An image state above a dielectric film in a pressing field

A film of thickness d = 10 and permittivity 11/9 lies on a substrate of permittivity 11/3, so v = 0.025/z + 0.12375Σ (−0.05)ⁿ⁻¹/(z + 10n) over n ≥ 1. In atomic units H = −½ d²/dz² + V on the continuum z > 0, with a hard wall at 0 and V = −v + 0.0002z. Enclose E, the lowest level.

Bounds are rounded outwards (lower ones down, upper ones up), and coefficients so as to raise the parabola. Gaps and percentages come from the printed numbers.

Near 0, v ≈ 0.025/z + 0.01208, and far out v ≈ (1/7)/z − (55/49)/z². Since V ≥ −(1/7)/z, the Coulomb level with no nodes, n = 1, gives E ≥ −(1/7)²/(2·1²) = −1/98. V is concave in z², so it lies below the parabola −0.006333 + 0.0000133z² that touches at z = 17. Its frequency is ω = √0.0000266, so E ≤ −0.006333 + 1.5ω ≤ 0.001404.

The positive function ψ = z (z + 32)^(5.76) exp(−0.212z) has
  Hψ/ψ = V − 0.022472 + 0.032/z + 1.40112/(z + 32) − 13.7088/(z + 32)².
Interval arithmetic shows that this exceeds −0.00026 everywhere, so by Barta's theorem E does too.
Some values, each from the unrounded v:
z | z·v | V | parabola | Hψ/ψ
0.5 | 0.0307 | −0.0614 | −0.00633 | 0.0103
2 | 0.0451 | −0.0221 | −0.00628 | 7.38e-4
4 | 0.0594 | −0.0140 | −0.00612 | −1.70e-4
8 | 0.0783 | −0.00819 | −0.00548 | −1.99e-4
10 | 0.0849 | −0.00649 | −0.00500 | −1.72e-4
20 | 0.105 | −0.00123 | −0.00101 | −2.23e-4
40 | 0.120 | 0.00500 | 0.0149 | 1.42e-4
80 | 0.130 | 0.0144 | 0.0788 | 0.00372

Temple's E ≥ ⟨H⟩ − variance/(ρ − ⟨H⟩) needs a floor ρ under all but one level. Counting nodes in a staircase below V gives ρ = 0.00659. The trial φ = z (1 + 0.105z)exp(−0.13z) has Hφ = z (0.016225 − 0.00088725z)exp(−0.13z) + (V + 0.025/z)φ, so ⟨H⟩ ≈ 0.003864 − 0.007221 + 0.003214 = −0.000143, the first term being kinetic, with variance 4.51e-7. Subtracting 4.51e-7/0.00673 gives E ≥ −0.000211.

Lehmann's and Ritz's bounds from z (1 + (α − 0.025)z)exp(−αz), with a geometric sequence of α chosen afresh in each row. The moments (uncertified) are Ritz's, and the variance is that of the mixture with the highest Temple bound. Gaps are relative to the last ⟨v⟩.
functions | first α | ratio | ⟨z⟩ | ⟨v⟩ | variance | lower | upper | gap/⟨v⟩ | seconds, given the α
1 | 0.13 | – | 16.1 | 0.00722 | 4.5e-7 | −0.000211 | −0.000143 | 0.0093 | 0.01
2 | 0.15 | 1.2 | 15.6 | 0.00728 | 5.6e-8 | −0.0001798 | −0.0001714 | 0.0012 | 0.02
3 | 0.11 | 1.2 | 15.5 | 0.00729 | 1.1e-7 | −0.0001765 | −0.0001747 | 2.5e-4 | 0.02
5 | 0.1 | 1.2 | 15.5 | 0.00730 | 1.1e-9 | −0.000175919 | −0.000175875 | 6.0e-6 | 0.03
8 | 0.09 | 1.2 | 15.5 | 0.00730 | 4.3e-12 | −0.00017588409 | −0.00017588356 | 7.3e-8 | 0.03

So −0.00017588409 ≤ E ≤ −0.00017588356. Half of the variance comes from z < 17 with one function, and from z < 37 with 8. Relative to ⟨v⟩, the earlier lower bounds fall short of the best upper one by 137% (Coulomb) and 1.2% (Barta).

Varying d:
d | parabola | lower | upper
3.5 | −0.00007 | −0.0027208 | −0.0027207
7 | 0.00086 | −0.0010295 | −0.0010294
10 | 0.001404 | −0.0001759 | −0.0001758
14 | 0.001947 | 0.0005910 | 0.0005911
28 | 0.003048 | 0.0019824 | 0.0019825